Free energy of the spin-½ Ising antiferromagnet in a tilted field on the bilayer trellis lattice at T = 3

The infinite bilayer trellis lattice has sites A, B, C and D in each cell (x,y). The bonds are A–A(1,0), A–B, A–C, A–C(−1,0), A–C(0,−1), B–B(1,0), B–D, B–D(−1,0), B–D(0,−1), C–C(1,0), C–D, D–D(1,0) and their translates, where a bare letter means cell 0. Each site has Pauli matrices X, Y, Z, and H is the sum of ZᵢZⱼ over bonds and −Xᵢ − 2 Zᵢ over sites. Bound f = −T ln tr e^(−H/T) per site.

Bounds are rounded outwards (lower ones down, upper ones up). Gaps and their scale Δ come from the printed numbers, and Δ is rounded up.

Cover the lattice with copies of a tile of N sites. The product of their Gibbs states gives Nf ≤ −T ln tr e^(−H_tile/T) + ⟨cut bonds⟩ (Gibbs–Bogoliubov).

The tile 1 = A, 2 = B, 3 = C, 4 = D has these levels.
−6.858, −5.523, −2√5 (×2), −4.177, −2.727, −2.292, 0 (×3), 0.133, 4.250, 2√5 (×2), 4.697, 12.497
With them unrounded, the trace is e^(2.29) + e^(1.84) + 2e^(1.49) + e^(1.39) + e^(0.91) + … ≈ 38.547, and the cut bonds add 0.9154, so f ≤ −2.5100.

These are the bounds from the most compact tiles found, with times that leave out that search.
N | bonds kept | f ≤ | time
4 | 4 of 12 | −2.5100 | 0.01 s
8 | 14 of 24 | −2.6533 | 0.07 s

Now order the sites by y, then x, then letter. Give each a shield, a few earlier sites, and let h be its bonds to earlier sites plus its field. By strong subadditivity, f is at least the mean over sites of ⟨h⟩ − T[S(site and shield) − S(shield)]. Each term alone is at least −T ln λmax(R), where R is e^(−h/T) traced over the site.
A has the earlier neighbours C(−1,0), A(−1,0), C(0,−1), and R has eigenvalues 2.226 (×4), 3.218 (×3), 5.655. Its shield then grows by D(−1,0).
B has the earlier neighbours A, D(−1,0), B(−1,0), D(0,−1), and R has eigenvalues 2.112 (×4), 2.582 (×7), 4.206 (×4), 7.727.
C has the earlier neighbours A, C(−1,0), and R has eigenvalues 2.112, 2.582 (×2), 4.206. Its shield then grows by B, C(1,−1).
D has the earlier neighbours C, B, D(−1,0), and R has eigenvalues 2.226 (×4), 3.218 (×3), 5.655. Its shield then grows by D(1,−1).
So −(3/4) ln(5.655 × 7.727 × 4.206 × 5.655) gives f ≥ −5.21. The Markov entropy decomposition instead minimizes that mean over density matrices that agree wherever their images under H's symmetries overlap, with shields grown to k sites. Its gap to the best tiling's f ≤ −2.6533 is given relative to Δ = 0.937, the most that the best lower bound lets f lie below −T ln 2.
k | unknown averages | f ≥ | gap/Δ | time
2 | 502 | −3.0247 | 40% | 3 s
3 | 540 | −3.0228 | 39% | 3 s
4 | 1415 | −3.0164 | 39% | 9 s

These are some uncertified averages in the density matrices that attain those bounds.
average | k = 2 | k = 3 | k = 4
⟨ZZ⟩ on A, A(1,0) | −0.419 | −0.397 | −0.417
⟨ZZ⟩ on A, B | −0.445 | −0.447 | −0.447
⟨ZZ⟩ on A, C | −0.089 | −0.099 | −0.081
⟨ZZ⟩ on A, C(0,−1) | −0.446 | −0.446 | −0.434
⟨X⟩ on A | 0.244 | 0.246 | 0.244
⟨Z⟩ on A | 0.161 | 0.161 | 0.161
⟨ZZ⟩ on C(−1,0), C(0,−1) | 0.009 | 0.073 | −0.030
⟨ZZ⟩ on A(−1,0), C(0,−1) | 0.878 | 0.807 | 0.896
⟨ZZ⟩ on A, D(−1,0) | 0.009 | 0.080 | 0.075

With translations as the only lattice symmetry, k = 2 gives −3.0655. For comparison, the high-temperature series −T ln 2 − 4T⁻¹ + 13T⁻² − (713/12)T⁻³ is no bound. It is set beside the bounds on f here.
T | k = 2 ≥ | tiles ≤ | series
12 | −8.663 | −8.535 | −8.595
6 | −4.752 | −4.521 | −4.740
3 | −3.025 | −2.653 | −4.169
3/2 | −2.397 | −1.895 | −15.534
3/4 | −2.232 | −1.659 | −123.582